Bounds on the magnetization curve of the mixed-spin (1/2, 1) Heisenberg antiferromagnet on a bond-depleted body-centred cubic lattice, J = (1/3, 3/4, 1/2, 1)

Spins 1/2 (A sites) and 1 (B, C and D sites) sit on an infinite body-centred cubic lattice with 1/3 of its bonds removed. Its 3D cell has six sites (A, B1, B2, C1, C2, D), and D(1,1,0) is D shifted by (1,1,0) cells. Each cell's 16 bonds form four symmetry classes:
class 1, J₁ = 1/3: C1–D, C1–D(1,1,0), C2–D, C2–D(−1,−1,0) (making one-dimensional strands)
class 2, J₂ = 3/4: B1–C1, B1–C1(−1,−1,0), B2–C2(−1,0,1), B2–C2(0,1,1) (making chains)
class 3, J₃ = 1/2: A–B1, A–B1(−1,−1,0), A–B2(1,0,0), A–B2(0,−1,0) (making one-dimensional strands)
class 4, J₄ = 1: A–B1(−1,0,0), A–B1(0,−1,0), A–B2, A–B2(1,−1,0) (making one-dimensional strands)
H = Σ J Sᵢ·Sⱼ − h Σ Sᶻᵢ counts each bond once, with ħ = 1. Bound the ground-state energy per site e at every h ≥ 0, and the field h* at which all spins become polarized.

Decimal bounds and ranges are rounded outwards (lower ends down, upper ends up). Gaps and the trial energy's size come from the rounded bounds.

Let c₁, c₂, c₃, c₄ be the mean of ⟨S·S⟩ over each class, and m that of ⟨Sᶻ⟩, which by site letter is m = (1/6)m(A) + (1/3)m(B) + (1/3)m(C) + (1/6)m(D). Then e = (2/9)c₁ + (1/2)c₂ + (1/3)c₃ + (2/3)c₄ − hm. A piece with total spin T has Tᶻ ≤ T, so any rising line under its levels, plotted against T, is an operator inequality in Tᶻ. Averaged over the piece's symmetry copies, it holds for these means in any state. S₁, S₂, … are a piece's spins as listed, and a sum of spins shares its letter with its quantum number.

The bond C1–D has levels −2, −1, 1 at T = 0, 1, 2, so c₁ ≥ max[−2, m(C) + m(D) − 2, 2m(C) + 2m(D) − 3].
The bond B1–C1 likewise gives c₂ ≥ max[−2, m(B) + m(C) − 2, 2m(B) + 2m(C) − 3].
The bond A–B1 has levels −1, 1/2 at T = 1/2, 3/2, so c₃ ≥ max[−1, (3/2)m(A) + (3/2)m(B) − 7/4].
The bond A–B1(−1,0,0) likewise gives c₄ ≥ max[−1, (3/2)m(A) + (3/2)m(B) − 7/4].
(a) On the complete bipartite graph of 2 + 3 sites {B1, B2(1,0,0), A, A(1,0,0), A(0,1,0)}, K = S₁+S₂, L = S₃+S₄+S₅ and T = K+L give K·L = (1/2)T(T+1) − (1/2)L(L+1) − (1/2)K(K+1). Its lowest level for each T is −9/2, −3, −1/2, 3 at T = 1/2, 3/2, 5/2, 7/2, and Tᶻ averages to 3m(A) + 2m(B). So
  2c₃ + 4c₄ ≥ max[−9/2, (9/2)m(A) + 3m(B) − 21/4, (15/2)m(A) + 5m(B) − 27/4, (21/2)m(A) + 7m(B) − 37/4].
(b) On the square {B1, D, C1, C1(−1,−1,0)} (opposite corners first), K = S₁+S₂, L = S₃+S₄ and T = K+L give K·L = (1/2)T(T+1) − (1/2)L(L+1) − (1/2)K(K+1). Its lowest level for each T is −6, −5, −3, 0, 4 at T = 0, 1, 2, 3, 4, and Tᶻ averages to m(B) + 2m(C) + m(D). So
  2c₁ + 2c₂ ≥ max[−6, m(B) + 2m(C) + m(D) − 6, 2m(B) + 4m(C) + 2m(D) − 7, 3m(B) + 6m(C) + 3m(D) − 9, 4m(B) + 8m(C) + 4m(D) − 12].
(c) On the six-arm star {B1, A, A(1,0,0), A(0,1,0), A(1,1,0), C1, C1(−1,−1,0)}, K = S₂+…+S₇ and T = S₁+K give S₁·K = (1/2)T(T+1) − (1/2)K(K+1) − 1. Its lowest level for each T is −2, −3, −4, −5, −1, 4 at T = 0, 1, 2, 3, 4, 5, and Tᶻ averages to 4m(A) + m(B) + 2m(C). So
  2c₂ + 2c₃ + 2c₄ ≥ max[−5, 16m(A) + 4m(B) + 8m(C) − 17, 20m(A) + 5m(B) + 10m(C) − 21].
(d) On the four-arm star {A, B2, B1(−1,0,0), B1(0,−1,0), B2(1,−1,0)}, K = S₂+S₃+S₄+S₅ and T = S₁+K give S₁·K = (1/2)T(T+1) − (1/2)K(K+1) − 3/8. Its lowest level for each T is −1, −3/2, −2, −5/2, 2 at T = 1/2, 3/2, 5/2, 7/2, 9/2, and Tᶻ averages to m(A) + 4m(B). So
  4c₄ ≥ max[−5/2, (9/2)m(A) + 18m(B) − 73/4].

Minimizing e under these, with c₁ ≤ 1, c₂ ≤ 1, c₃ ≤ 1/2, c₄ ≤ 1/2, |m(A)| ≤ 1/2, |m(B)| ≤ 1, |m(C)| ≤ 1 and |m(D)| ≤ 1, gives a broken line:
h | optimal c₁, c₂, c₃, c₄ | optimal m(A), m(B), m(C), m(D) | e ≥
0 to 5/8 | −2, −1, −7/8, −5/8 | −13/30, 59/60, 1/120, −1 | −119/72 − (11/120)h
5/8 to 2/3 | −2, −7/8, −1, −5/8 | −1/2, 1, 1/16, −7/8 | −235/144 − (1/8)h
2/3 to 5/6 | −13/8, −7/8, −1, −5/8 | −1/2, 1, 1/16, −1/8 | −223/144 − (1/4)h
5/6 to 4/3 | −1, −3/2, −3/8, −5/8 | −1/6, 11/12, −5/12, 11/12 | −109/72 − (7/24)h
4/3 to 97/66 | −11/12, −3/2, −3/8, −5/8 | −1/6, 11/12, −5/12, 1 | −323/216 − (11/36)h
97/66 to 51/22 | −55/112, −113/112, −97/112, −5/8 | −3/7, 55/56, 1/112, 1 | −2659/2016 − (143/336)h
51/22 to 3 | −19/40, −1, −7/8, −5/8 | −13/30, 59/60, 1/60, 1 | −473/360 − (77/180)h
3 to 9/2 | 1, −1, −7/8, −5/8 | 2/9, 0, 1, 1 | −71/72 − (29/54)h
9/2 to 15/2 | 1, 7/8, −17/32, −31/64 | −1/8, 15/16, 1, 1 | 23/144 − (19/24)h
15/2 to 87/10 | 1, 7/8, −11/32, −11/32 | 0, 15/16, 1, 1 | 91/288 − (13/16)h
above 87/10 | 1, 1, 1/2, 1/2 | 1/2, 1, 1, 1 | 11/9 − (11/12)h
As e is concave in h, and its slope is at least −11/12, only the corners need proof, each by a positive combination of the inequalities. For example:
  h = 0: e = (1/18)c₁ + (1/6)(c₁ + c₂) + (1/3)(c₂ + c₃ + c₄) + (1/3)c₄ ≥ −1/9 − 1/2 − 5/6 − 5/24 = −119/72
  h = 97/66: e = (1/44)(−m(D)) + (1/22)(c₂ − m(B) − m(C)) + (5/198)(4c₃ + 8c₄ − 9m(A) − 6m(B)) + (2/9)(c₁ + c₂ − m(B) − 2m(C) − m(D)) + (23/99)(c₂ + c₃ + c₄) + (193/891)c₄ + (7/3564)(8c₄ − 9m(A) − 36m(B)) ≥ −1/44 − 1/11 − 35/132 − 7/9 − 115/198 − 965/7128 − 511/7128 = −35/18
  h = 87/10: e = (131/90)(−m(C)) + (181/180)(−m(D)) + (2/9)(c₁ − 2m(C) − 2m(D)) + (1/2)(c₂ − 2m(B) − 2m(C)) + (1/6)(2c₃ − 3m(A) − 3m(B)) + (4/15)(2c₄ − 3m(A) − 3m(B)) + (1/60)(8c₄ − 9m(A) − 36m(B)) ≥ −131/90 − 181/180 − 2/3 − 3/2 − 7/12 − 14/15 − 73/120 = −2431/360

Trial states give upper bounds. In the cone state the spins have azimuth 0° at A, 180° at B1, 180° at B2, 0° at C1, 0° at C2, 180° at D in every cell, and one polar angle θ. So e ≤ −(11/9) sin²θ + (11/9) cos²θ − (11/12)h cos θ, which is least at cos θ = (3/16)h, up to 1.
State 1 has A, C1 and C2 down and the rest up: c₁ = −1, c₂ = −1, c₃ = −1/2, c₄ = −1/2 and m = 1/12, so e ≤ −11/9 − (1/12)h.
State 2 has A down and the rest up: c₁ = 1, c₂ = 1, c₃ = −1/2, c₄ = −1/2 and m = 3/4, so e ≤ 2/9 − (3/4)h.
State 3 has all spins up: c₁ = 1, c₂ = 1, c₃ = 1/2, c₄ = 1/2 and m = 11/12, so e ≤ 11/9 − (11/12)h.

The pieces are added one at a time below. Gaps are relative to 1.222, the size of the trial energy at h = 0. The last column is what the inequalities allow once e is at most the trial energy, before that is rounded.
h | e ≥ from bonds | with (a) | with (b) | with (c) | with (d) | e ≤ | gap | m over its saturated value
0 | −2.445 | −2.195 | −1.973 | −1.764 | −1.653 | −1.222 (state 1) | 35% | ≤ 0.50
2 | −2.723 | −2.362 | −2.250 | −2.209 | −2.171 | −1.565 (cone) | 50% | ≤ 0.81
4 | −3.612 | −3.139 | −3.139 | −3.139 | −3.135 | −2.777 (state 2) | 29% | 0.35 to 0.93
6 | −4.778 | −4.612 | −4.612 | −4.612 | −4.591 | −4.277 (state 3) | 26% | 0.63 to 1.00
8 | −6.278 | −6.223 | −6.223 | −6.223 | −6.185 | −6.111 (state 3) | 6.1% | 0.84 to 1.00

Above h = 87/10 the lower bound equals the polarized state's energy, so h* ≤ 87/10. The cone is lower than that state up to h = 16/3. Small tilts εu, with u = 9, −3, −3, 1, 1, 0 on A, B1, B2, C1, C2, D, do better. As Σ(uᵢ − uⱼ)² is 4, 64, 576 and 576 by class, they change a cell's energy by ε²/2 times hΣSᵢuᵢ² − ΣJSᵢSⱼ(uᵢ − uⱼ)² = (121/2)h − 1444/3, which is negative for h < 2888/363. So 7.955 ≤ h* ≤ 8.700.